What spin conditions add to a lower bound: dioxirane with its C–H4 and C–H5 bonds stretched to 1.80 Å, in 6-31G

Dioxirane (CH₂O₂, SMILES C1OO1, with its heavy atoms numbered from the left), with its C–H4 and C–H5 bonds stretched from 1.09 to 1.80 Å. Its nuclei are fixed at these points, in Å:
C 0 0 0.697
O2 0 0.702 −0.468
O3 0 −0.702 −0.468
H4 −1.526 0 1.652
H5 1.526 0 1.652
We keep 18 electrons in 28 localized RHF/6-31G orbitals, and freeze 6 core electrons. Filled in Hartree–Fock: 1 = σ(C–O2), 2 = σ(C–O3), 3 = σ(H4–C–H5), 4 = σ′(H4–C–H5), 5 = sp(O2), 6 = px(O2), 7 = σ(O2–O3), 8 = sp(O3), 9 = px(O3). Empty: 10 = σ*(C–O2), 11 = σ*(C–O3), 12 = σ*(C–H4), 13 = σ*(C–H5), 14 = σ*(O2–O3). Outer (empty, and beyond the valence shells): 15–18 = s, px, py, pz on C; 19–22 = s, px, py, pz on O2; 23–26 = s, px, py, pz on O3; 27 = s on H4; 28 = s on H5.

H is the Hamiltonian in these orbitals, defined by its integrals rounded to doubles, and E(singlet), E(triplet) and E(quintet) are its lowest energies at those spins, in this finite basis and not the continuum. Energies are in millihartree, measured from the Hartree–Fock energy, rounded to −188.24215 hartree. Hartree–Fock means the solution that our iterations reach, which need not be the lowest. Bounds are proved, rounding errors included, and other numbers are only computed. The bounds are rounded outwards, and the windows between them come from the printed numbers. A solve can stop short of its optimum, usually by under 0.1 millihartree, so two solves of the same program can differ slightly.

A lower bound L comes from a semidefinite program that writes H − L as a sum of squares, plus terms that vanish at this electron number and spin. The P, Q and G conditions supply the squares O†O in which O is a sum of terms a_p a_q (P), of terms a†_p a†_q (Q), or of terms a†_p a_q and a constant (G). The T2′ condition supplies (C + u)†(C + u) + (C + v)(C + v)†, whose three-body parts cancel. Here C is a sum of cubic terms a†_p a_q a_r, and u and v are sums of single annihilators. The T1 condition supplies C†C + CC† with C a sum of terms a_p a_q a_r. The dual program minimizes the energy over one- and two-electron density matrices that give the vanishing terms a zero mean and no allowed square a negative one. No real state need have these relaxed density matrices.

Upper bounds come from selected-CI trial states of up to about a million determinants. For each state we try two or more choices of orbitals and starting point, suggested by a rough solve at its spin with the part of T2′ defined below, and keep the most promising. The number in brackets after each upper bound is the state's second-order perturbation correction, which estimates how far the bound is from the truth, unless the search has missed a lower state. Where a second-order correction has too many terms to sum, we estimate it from a random sample of them. After the rough solve, each solve starts near the trial state's density matrices or from an earlier solution, so a relaxed value that hardly affects the lower bound can stay too close to the trial state's.

The vanishing terms have the form X Y, where Y annihilates the state and X is any one-electron operator or constant. Y = N̂ − N is always available. What else we may use depends on which state of total spin S we choose to describe.
- None of them. We average over a spin multiplet and say nothing of its S. The density matrices are then spin-symmetric, which makes the program small, but the bound holds for all spins at once.
- Singlet. We also use Y = S₊, S₋ and S_z, at no extra cost.
- S_z. We take a state with S_z = S and use Y = N̂↑ − N↑ and N̂↓ − N↓. That takes about three times as many variables, and the bound holds for every spin from S up.
- Mean of S². We average over the multiplet, and use Y = Ŝ² − S(S + 1) with a constant X, which keeps the program small.
- Highest weight. We take the state with S_z = S, and use Y = S₊ as well.
Below, T2′ means its doublet part, in which C has spin ½, for a singlet or an average, and otherwise its terms that change S_z by ½. All cubic conditions means T1 and the whole of T2′. Where the relaxed occupations differ greatly from the trial state's, either the search for a trial state has missed a lower state, or the conditions don't fix the occupations, as often happens when several states have similar energies.

To gauge the correlation, we look at some of the strongest pair excitations, which move both electrons of a filled orbital i to an empty one a. Each couples to Hartree–Fock by K = (ia|ia) and lies Δ above it, so mixing in that one alone changes the energy by Δ/2 − √(Δ²/4 + K²).
Pair excitations: σ(O2–O3) → σ*(O2–O3) has K = 222 and Δ = 1600, which give −30.2; σ(C–O3) → σ*(C–O3) has K = 177 and Δ = 1934, which give −16.1; σ′(H4–C–H5) → σ*(C–H5) has K = 105 and Δ = 698, which give −15.5.

The singlet, with S(S + 1) = 0, has E(singlet) ≤ −418.32 (−9.0).
spin condition | squares | relaxed ⟨Ŝ²⟩ | E(singlet) ≥ | window
none | P, Q and G | 0.07 | −543.79 | 125.47
none | with T2′ | 0.00 | −431.90 | 13.58
none | with all cubic conditions | 0.00 | −431.75 | 13.43
singlet | P, Q and G | 0.00 | −543.08 | 124.76
singlet | with T2′ | 0.00 | −431.90 | 13.58
Some orbitals' occupations, with the singlet condition:
orbital | trial state | relaxed, with P, Q and G | relaxed, with T2′
σ′(H4–C–H5) | 1.81 | 1.78 | 1.80
σ*(C–H4) | 0.15 | 0.19 | 0.16
σ*(C–H5) | 0.15 | 0.19 | 0.16
σ*(O2–O3) | 0.08 | 0.12 | 0.09

The triplet, with S(S + 1) = 2, has E(triplet) ≤ −334.41 (−12.0).
spin condition | squares | relaxed ⟨Ŝ²⟩ | E(triplet) ≥ | window
S_z | P, Q and G | 2.04 | −465.17 | 130.76
S_z | with T2′ | 2.02 | −350.42 | 16.01
mean of S² | P, Q and G | 2.00 | −518.92 | 184.51
mean of S² | with T2′ | 2.00 | −390.27 | 55.86
mean of S² | with all cubic conditions | 2.00 | −387.88 | 53.47
highest weight | P, Q and G | 2.00 | −464.59 | 130.18
highest weight | with T2′ | 2.00 | −350.35 | 15.94
Some orbitals' occupations and spin densities n↑ − n↓, with the highest-weight condition:
orbital | trial state | relaxed, with P, Q and G | relaxed, with T2′
σ′(H4–C–H5) | 1.11, 0.80 | 1.28, 0.61 | 1.13, 0.78
px(O2) | 1.91, 0.05 | 1.78, 0.16 | 1.90, 0.06
px(O3) | 1.91, 0.05 | 1.78, 0.16 | 1.90, 0.06
σ*(C–H4) | 0.55, 0.50 | 0.51, 0.41 | 0.55, 0.49
σ*(C–H5) | 0.55, 0.50 | 0.51, 0.41 | 0.55, 0.50
σ*(O2–O3) | 0.08, 0.00 | 0.24, 0.13 | 0.10, 0.01

The quintet, with S(S + 1) = 6, has E(quintet) ≤ −186.64 (−11.2).
spin condition | squares | relaxed ⟨Ŝ²⟩ | E(quintet) ≥ | window
S_z | P, Q and G | 6.05 | −315.28 | 128.64
S_z | with T2′ | 6.04 | −201.99 | 15.35
mean of S² | P, Q and G | 6.00 | −415.38 | 228.74
mean of S² | with T2′ | 6.00 | −263.96 | 77.32
mean of S² | with all cubic conditions | 6.00 | −258.07 | 71.43
highest weight | P, Q and G | 6.00 | −314.29 | 127.65
highest weight | with T2′ | 6.00 | −201.81 | 15.17
Some orbitals' occupations and spin densities n↑ − n↓, with the highest-weight condition:
orbital | trial state | relaxed, with P, Q and G | relaxed, with T2′
σ(H4–C–H5) | 1.91, 0.06 | 1.81, 0.14 | 1.89, 0.07
σ′(H4–C–H5) | 1.17, 0.74 | 1.18, 0.74 | 1.18, 0.73
px(O2) | 1.38, 0.59 | 1.43, 0.52 | 1.38, 0.58
px(O3) | 1.38, 0.59 | 1.43, 0.52 | 1.38, 0.58
σ*(C–O2) | 0.05, 0.01 | 0.08, 0.02 | 0.05, 0.01
σ*(C–H4) | 0.55, 0.49 | 0.65, 0.58 | 0.57, 0.50
σ*(C–H5) | 0.55, 0.49 | 0.65, 0.58 | 0.57, 0.50
σ*(O2–O3) | 1.01, 0.95 | 0.80, 0.70 | 0.98, 0.92

The best bounds in each spin's table give 67.97 ≤ E(triplet) − E(singlet) ≤ 97.34 and 132.60 ≤ E(quintet) − E(triplet) ≤ 163.71. So the singlet is the lowest of these. The triplet's bound with the S_z condition, −350.42, covers every higher spin too, so the ground state of H is a singlet.